Zero-range trimers of three identical ³⁹K bosons

Three identical ³⁹K bosons are at rest in the continuum, with orbital angular momentum L = 0. Units are such that ħ²/2m = 1. The ³⁹K–³⁹K pairs have zero-range s-wave forces, which act only while the third particle's wave number q is below Λ = 1. The scattering length is a = −30, −100, −1000, ∞, 1000, 200 or 10. Enclose the trimers' energies E = −B.

Bounds and ranges are rounded outwards (lower ends down, upper ends up), with λ rounded up. Percentage excesses and successive ratios come from the printed bounds.

Counting levels. Below the dimer threshold, the number of levels under −B equals the number of eigenvalues above 1 of the Skorniakov–Ter-Martirosian kernel K(q, q′) on 0 < q < Λ (Birman–Schwinger). With k = ħ²/2m, a pair ij and its spectator l have kinetic energy κp² + νq², where κ = kᵢ + kⱼ and ν = kₗ + kᵢkⱼ/κ, and d(q) is the pair's inverse scattering amplitude. Passing a particle k from a pair κ to a pair κ′ contributes w/(π sin φ) times the Legendre function Q₀(z) = artanh(1/z), where sin φ = k/√(κκ′) and w counts the exchanges:
³⁹K–³⁹K has κ = 2 and ν = 3/2, so d(q) = √((3/4)q² + (1/2)B) − 1/a;
w = 2 and sin φ ≈ 0.5000 give K ≈ 1.273 Q₀[(2q² + 2q′² + B)/(2qq′)]/√(d(q) d(q′)).
These decimals are rounded, and everything is calculated from the unrounded κ, ν and sin φ.

Scale invariance. At B = 1/a = 0 and without the cut-off, K multiplies q^(is − 1/2) by 2w sinh(φs)/[s sin 2φ cosh(πs/2)]. At s = 0 and φ ≈ 0.52360 this becomes 2wφ/sin 2φ, which is at most λ = 2.419. It falls to 1 at s₀ ∈ [1.00623, 1.00624], so when every a is infinite there is an Efimov tower, with energy ratios tending to exp(2π/s₀) ≈ 515. Since Q₀ is positive and falls as B grows, Schur's test rules out levels below −B if d(q) ≥ λq√(ν/κ) for all q < Λ. Take a = −100. The worst q is Λ, so B ≤ κ(λΛ√(ν/κ) + 1/a)² − νΛ² ≤ 7.20.

Sharper tests. A trace of K² or K⁴ below 1 also excludes levels. For two-sided bounds, K is interpolated at n Gauss points on each of about 5 panels (more at shallower depths). Analyticity bounds the error in the Hilbert–Schmidt norm by a δ ∝ 3⁻ⁿ, and no eigenvalue moves by more. For the lowest level:
test | B ≥ | B ≤ | its excess over the best lower bound | time
Schur's test | – | 7.20 | 12682% | <0.01 s
tr K² < 1 | – | 0.0619 | 9.9% | 0.05 s
tr K⁴ < 1 | – | 0.056459 | 0.23% | 0.03 s
n = 7, δ ≈ 0.079 | 0.034 | 0.090 | 60% | 0.05 s
n = 10, δ ≈ 0.0029 | 0.0553 | 0.0574 | 1.9% | 0.05 s
n = 14, δ ≈ 3.6×10⁻⁵ | 0.056315 | 0.056341 | 0.024% | 0.06 s
n = 19, δ ≈ 1.5×10⁻⁷ | 0.05632766 | 0.05632791 | 0.00044% | 0.06 s
At that level K's largest eigenvalues in size are about 1.000, 0.206, 0.042, 0.009 and 0.002; all but the 1 are slack in the traces. As the depth below threshold shrinks, the three highest eigenvalues rise (uncertified; the trace runs over all, unrounded):
depth | first | second | third | tr K²
6 | 0.0554 | 0.00029 | 1.9×10⁻⁶ | 0.003065
0.6 | 0.4215 | 0.0279 | 0.00203 | 0.1785
0.06 | 0.9864 | 0.1994 | 0.0397 | 1.014
0.006 | 1.377 | 0.4684 | 0.1487 | 2.139
0.0006 | 1.573 | 0.7003 | 0.2891 | 3.067
6×10⁻⁶ | 1.655 | 0.8625 | 0.4431 | 3.756
6×10⁻⁸ | 1.657 | 0.8692 | 0.4548 | 3.802

The spectrum, with n = 19 (14 for the last column) and up to five levels. Depths are measured from the threshold.
a | threshold B | depths of the levels | any other is shallower than
−30 | 0 | [0.04113, 0.04114] | 2×10⁻¹¹
−100 | 0 | [0.05632, 0.05633] | 2×10⁻¹¹
−1000 | 0 | [0.06261, 0.06262]; [8.935×10⁻⁵, 8.937×10⁻⁵] | 2×10⁻¹¹
∞ | 0 | [0.063323, 0.063324]; [0.00012042, 0.00012043]; [2.3380×10⁻⁷, 2.3382×10⁻⁷]; [4.5395×10⁻¹⁰, 4.5399×10⁻¹⁰] | 2×10⁻¹¹
1000 | 2.000×10⁻⁶ | [0.06403, 0.06404]; [0.0001526, 0.0001528]; [1.180×10⁻⁶, 1.181×10⁻⁶] | 2×10⁻¹⁰
200 | 5.000×10⁻⁵ | [0.06687, 0.06688]; [0.0002724, 0.0002725] | 5×10⁻⁹
10 | 0.02000 | [0.1285, 0.1286]; [1.010×10⁻⁵, 1.012×10⁻⁵] | 2×10⁻⁶
At a = ∞ successive ratios lie in [525.8, 525.9], [515.0, 515.1] and [514.9, 515.1], against the limit of about 515. At a = −30, −100 and −1000 the trimer is Borromean, as no pair binds.